N-representability conditions beyond T1 and T2: the out-of-plane π electrons of ortho-benzyne with its C6–H10 bond stretched to 2.10 Å

ortho-benzyne (C₆H₄, SMILES C1=CC#CC=C1, with its heavy atoms numbered from the left), with its C6–H10 bond stretched from 1.08 to 2.10 Å. Bond lengths in Å: C1–C2, C5–C6 1.41; C2–C3, C4–C5 1.36; C3–C4 1.27; C1–C6 1.39. We keep 6 electrons in 6 atom-centred combinations of RHF/6-31G* orbitals, and freeze the other 34. They are 1 = p(C1), 2 = p(C2), 3 = p(C3), 4 = p(C4), 5 = p(C5), 6 = p(C6).

H = Σ h_pq E_pq + ½ Σ (pq|rs)(E_pq E_rs − δ_qr E_ps), where E_pq = a_p†a_q + b_p†b_q, and a and b annihilate up and down electrons. Our bounds are for this finite model, defined by these rounded integrals, with h_pq = h_qp, (pq|rs) = (qp|rs) = (rs|pq) and all others zero. Repulsion integrals under 2 were replaced by their mean field. All energies are in millihartree.
h11 = −1633, h22 = −1611, h33 = −1646, h44 = −1640, h55 = −1611, h66 = −1647, h12 = −125, h14 = −12, h15 = 8, h16 = −129, h23 = −139, h24 = 12, h25 = −9, h26 = 8, h34 = −163, h35 = 13, h36 = −12, h45 = −141, h46 = −1, h56 = −126
(11|11) = 627, (11|22) = 325, (11|33) = 219, (11|44) = 191, (11|55) = 202, (11|66) = 328, (22|22) = 629, (22|33) = 334, (22|44) = 209, (22|55) = 172, (22|66) = 202, (33|33) = 645, (33|44) = 349, (33|55) = 209, (33|66) = 191, (44|44) = 645, (44|55) = 334, (44|66) = 219, (55|55) = 631, (55|66) = 325, (66|66) = 632
(12|12) = 5, (16|16) = 5, (23|23) = 5, (34|34) = 6, (45|45) = 5, (56|56) = 5
(11|12) = −9, (11|13) = 2, (11|14) = 3, (11|15) = 3, (11|16) = −9, (11|23) = −2, (11|26) = 2, (11|56) = −3, (22|12) = −9, (22|13) = 3, (22|16) = −3, (22|23) = −8, (22|24) = 3, (22|25) = 4, (22|26) = 2, (22|34) = −4, (33|12) = −2, (33|23) = −9, (33|24) = 2, (33|34) = −8, (33|35) = 3, (33|36) = 2, (33|45) = −4, (44|14) = 2, (44|23) = −4, (44|24) = 3, (44|34) = −8, (44|35) = 2, (44|45) = −9, (44|56) = −2, (55|15) = 2, (55|16) = −3, (55|25) = 4, (55|34) = −4, (55|35) = 3, (55|45) = −8, (55|46) = 3, (55|56) = −9, (66|12) = −3, (66|15) = 2, (66|16) = −9, (66|26) = 2, (66|36) = 3, (66|46) = 2, (66|56) = −8

We want a narrow window on the energy E of the lowest singlet. What should we reach for if even the three-index conditions T1 and T2 aren't enough? The variational 2-RDM (two-electron reduced density matrix) lower bound, or bootstrap, is a semidefinite program. Its unknowns are the one- and two-body moments (expectation values), and it minimizes ⟨H⟩ under conditions that the true state meets. The moments that it finds, the minimizer, need not be those of any state. They can be taken real, and averaged over spin rotations. We start with the sum rules ⟨N⟩ = 6, ⟨E_pq N⟩ = 6⟨E_pq⟩ and ⟨S²⟩ = 0, and with ⟨O†O⟩ ≥ 0 for every O that removes two electrons (the P condition), adds two (Q) or moves one (G). Once we have added the three-index conditions, we set a target for the gap. At each step we try several further conditions, and keep the cheapest that meets the target, or else the cheapest that gains at least three quarters as much as the best.

For orbital 1, say, α1 = a1†a1, β1 = b1†b1, α1′ = 1 − α1, n1 = E11, q1 = n1 − 1, and S1 is its spin. A configuration lists the number of electrons in each orbital. The upper bound comes from a trial state, here the lowest singlet eigenvector, at −6767.764. Its main configurations, with their weights rounded down, are 111111 22.3%, 112011 3.7%, 110211 3.5%, 111021 3.2%, 120111 3.1%, 011112 3.1%. Numbers are computed in floating point unless they are called proved. Proved bounds are rounded outwards. Unproved energies and gains can be off by 1 in their last digit, as we round them so that they add up. Working uses the printed numbers, an expectation value given without working uses the unrounded moments, and a 0 may be a small number rounded.

P, Q and G give −6779.347, which leaves a gap of 11.583. We show a few of the moments, rounded, in units of 10⁻⁴. We mostly pick ones that differ a lot from the trial state's, or that a test below depends on.
moment | meaning | trial state | minimizer
S1·S4 | spin correlation of p(C1) and p(C4) | −818 | −571
S1·S6 | spin correlation of p(C1) and p(C6) | −2586 | −2762
S2·S5 | spin correlation of p(C2) and p(C5) | −1117 | −882
S3·S6 | spin correlation of p(C3) and p(C6) | −817 | −569
E43² | a pair from p(C3) to p(C4) | 1706 | 1548
E61² | a pair from p(C1) to p(C6) | 1524 | 1395
E41E52 | electrons from p(C1) to p(C4) and from p(C2) to p(C5) | 763 | 573
Against the trial state, the minimizer changes the terms of H that move no electrons by −22.71. Among the others, it saves most on moving a pair from p(C3) to p(C4) (−0.10), then a pair from p(C1) to p(C6) (−0.06), then a pair from p(C2) to p(C3) (−0.06).

Erdahl's T1 condition is ⟨O†O + OO†⟩ ≥ 0 for any sum O of products of three annihilators. The three-body terms cancel. T2 is like T1, but for products of a creator followed by two annihilators. The negative eigenvalues of the whole T1 matrix, over spin orbitals, add up to −3606 in those units, with most weight on products of the orbitals 156 (6%), 234 (6%), 126 (6%) and 345 (5%). Those of T2 add up to −17710, led by 5†16 (1%), 2†16 (1%), 5†34 (1%) and 2†34 (1%).

To find the numbered tests, we scan thousands of simple inequalities at the minimizer, and pick a few that it breaks, favouring short ones with a large estimated gain.

(1) This tests the amplitude for moving two electrons from p(C3) and p(C5) to p(C2) and p(C6) with the T1 operators u = a1a2a6, v = a4a5a6 and w = a1a3a5, writing (u,v) for ⟨u†v + vu†⟩.
(u,u) = ⟨α1α2α6 + α1′α2′α6′⟩ = ⟨¼ + ¼ q1q2 + ¼ q1q6 + ¼ q2q6 + ⅓ S1·S2 + ⅓ S1·S6 + ⅓ S2·S6⟩ = 103
(v,v) = ⟨α4α5α6 + α4′α5′α6′⟩ = ⟨¼ + ¼ q4q5 + ¼ q4q6 + ¼ q5q6 + ⅓ S4·S5 + ⅓ S4·S6 + ⅓ S5·S6⟩ = 187
(w,w) = ⟨α1α3α5 + α1′α3′α5′⟩ = ⟨¼ + ¼ q1q3 + ¼ q1q5 + ¼ q3q5 + ⅓ S1·S3 + ⅓ S1·S5 + ⅓ S3·S5⟩ = 3109
(u,v) = ⟨a4†a5†a2a1⟩ = ⟨⅙ E41E52 − ⅙ E51E42⟩ = 119
(u,w) = ⟨a2†a6†a5a3⟩ = ⟨⅙ E23E65 − ⅙ E63E25⟩ = 646
(v,w) = ⟨−a4†a6†a3a1⟩ = ⟨−⅙ E41E63 + ⅙ E61E43⟩ = 797
For O = 5u + 4v − 2w, (O,O) = 25(103) + 16(187) + 4(3109) + 40(119) − 20(646) − 16(797) = −2909, which is impossible. The trial state gives 1529.

T2′ extends T2 by letting each of its two squares add its own single annihilators, on any of the same orbitals, to O.
Adding all of T1, which costs 2695, leaves 2.396. Adding all of T2′ as well, which costs 30201, leaves 0.389.

Step 1. Together they give −6768.153, which leaves a gap of 0.389. We set a target of 0.02.
moment | meaning | trial state | minimizer
q2q4 | excess electrons in p(C2) times excess electrons in p(C4) | 71 | 81
q3q5 | excess electrons in p(C3) times excess electrons in p(C5) | 70 | 80
S2·S5 | spin correlation of p(C2) and p(C5) | −1117 | −1107
E41 | an electron from p(C1) to p(C4) | −2732 | −2726
E63 | an electron from p(C3) to p(C6) | −2718 | −2712
Against the trial state, the minimizer changes the terms of H that move no electrons by −1.40. Among the others, it saves most on moving an electron from p(C1) to p(C4) (−0.01), then an electron from p(C3) to p(C6) (−0.01), then an electron from p(C2) to p(C5) (−0.01).

We can ask that a few orbitals have a positive reduced density matrix, with only the electron numbers and spins that the other orbitals can complete. Its higher moments are new unknowns, shared with any other condition on those orbitals. Three-positivity is ⟨O†O⟩ ≥ 0 for every O with terms of degree one and three, with the three-body moments as new unknowns.
A condition's cost is its number of Lagrange multipliers: one for an equation or inequality, and r(r + 1)/2 for each spin block with r rows, which makes 2034 for P, Q and G. Its least eigenvalue is that of its matrix at the current minimizer, in the moments' units, with a row for each distinct product of operators. Its gain is the rise in the bound when we add it and solve again. A density matrix has a row for each allowed state. Higher moments are chosen to make the least eigenvalue as large as possible, even where kept conditions share them.
To search for good orbitals for a type and size of condition, we find its least eigenvalue on up to 20 sets, and try those where it is lowest.
condition | cost | least eigenvalue | gain
density matrix of {3,4,5} | 105 | 0.37 | 0.000
density matrix of {1,2,5,6} | 860 | −0.03 | 0.044
density matrix of {1,4,5,6} | 860 | −0.02 | 0.043
density matrix of {2,3,4,5} | 860 | −0.02 | 0.035
density matrices of all triples | 2100 | 0.36 | 0.000
three-positivity on {1,2,5,6} | 5732 | −0.02 | 0.000
three-positivity on {1,2,3,5,6} | 21330 | −1.3 | 0.130
three-positivity on {1,2,4,5,6} | 21330 | −1.3 | 0.130
We keep three-positivity on {1,2,3,5,6}, and the gap falls to 0.259.

Step 2.
moment | meaning | trial state | minimizer
q3q5 | excess electrons in p(C3) times excess electrons in p(C5) | 70 | 78
S2·S5 | spin correlation of p(C2) and p(C5) | −1117 | −1108
S3·S6 | spin correlation of p(C3) and p(C6) | −817 | −811
E41 | an electron from p(C1) to p(C4) | −2732 | −2727
E63 | an electron from p(C3) to p(C6) | −2718 | −2714

The Brillouin conditions are ⟨[H, E_pq]⟩ = 0, which holds in any eigenstate.
condition | cost | least eigenvalue | gain
Brillouin conditions | 15 | – | 0.000
density matrix of {3,4,5} | 105 | 0.38 | 0.000
density matrix of {1,4,5,6} | 860 | −0.01 | 0.019
density matrix of {2,3,4,5} | 860 | −0.02 | 0.050
density matrix of {3,4,5,6} | 860 | −0.01 | 0.040
three-positivity on {2,3,4,5} | 5732 | 0.13 | 0.001
three-positivity on {1,2,3,4,5} | 21330 | −0.89 | 0.080
three-positivity on {1,2,4,5,6} | 21330 | −0.33 | 0.032
three-positivity on {2,3,4,5,6} | 21330 | −1.1 | 0.096
The last addition has raised the gain of the density matrix of {2,3,4,5} from 0.035 to 0.050. We keep three-positivity on {2,3,4,5,6}, and the gap falls to 0.163.

Step 3. The unit is now 10⁻⁵.
moment | meaning | trial state | minimizer
S2·S3 | spin correlation of p(C2) and p(C3) | −23201 | −23262
S2·S5 | spin correlation of p(C2) and p(C5) | −11165 | −11116
S5·S6 | spin correlation of p(C5) and p(C6) | −24767 | −24819
E41 | an electron from p(C1) to p(C4) | −27320 | −27284
E63 | an electron from p(C3) to p(C6) | −27177 | −27151

condition | cost | least eigenvalue | gain
density matrix of {3,4,5} | 105 | 4.0 | 0.000
density matrix of {1,2,3,4} | 860 | −0.10 | 0.010
density matrix of {1,2,4,6} | 860 | −0.07 | 0.004
density matrix of {1,4,5,6} | 860 | −0.13 | 0.013
three-positivity on {1,2,3,4} | 5732 | 3.2 | 0.000
three-positivity on {1,2,3,4,5} | 21330 | −4.8 | 0.018
three-positivity on {1,2,4,5,6} | 21330 | −5.3 | 0.017
three-positivity on {1,3,4,5,6} | 21330 | −5.9 | 0.018
We keep three-positivity on {1,2,3,4,5}, and the gap falls to 0.145.

We stop here, as the program now has too many unknowns.

These three additions cost 63990, and fall short of the target. Leaving out each addition in turn would lose 0.078, 0.034 and 0.018. With our additions but without T2′, the gap would be 0.148.

For the conditions that we kept, the Lagrange multipliers write H as a constant plus terms with nonnegative expectation values (a sum-of-squares certificate, too long to print). Rounding them and the trial state, checking in exact arithmetic and rounding the result outwards proves −6767.909 ≤ E ≤ −6767.764.
Evaluating the certificate in the trial state shows where the remaining gap is, rounded so as to add up: 0.001 in G, 0.016 in all of T2′, 0.056 in three-positivity on {1,2,3,5,6}, 0.046 in three-positivity on {2,3,4,5,6} and 0.026 in three-positivity on {1,2,3,4,5}. The other conditions have under 0.001 each.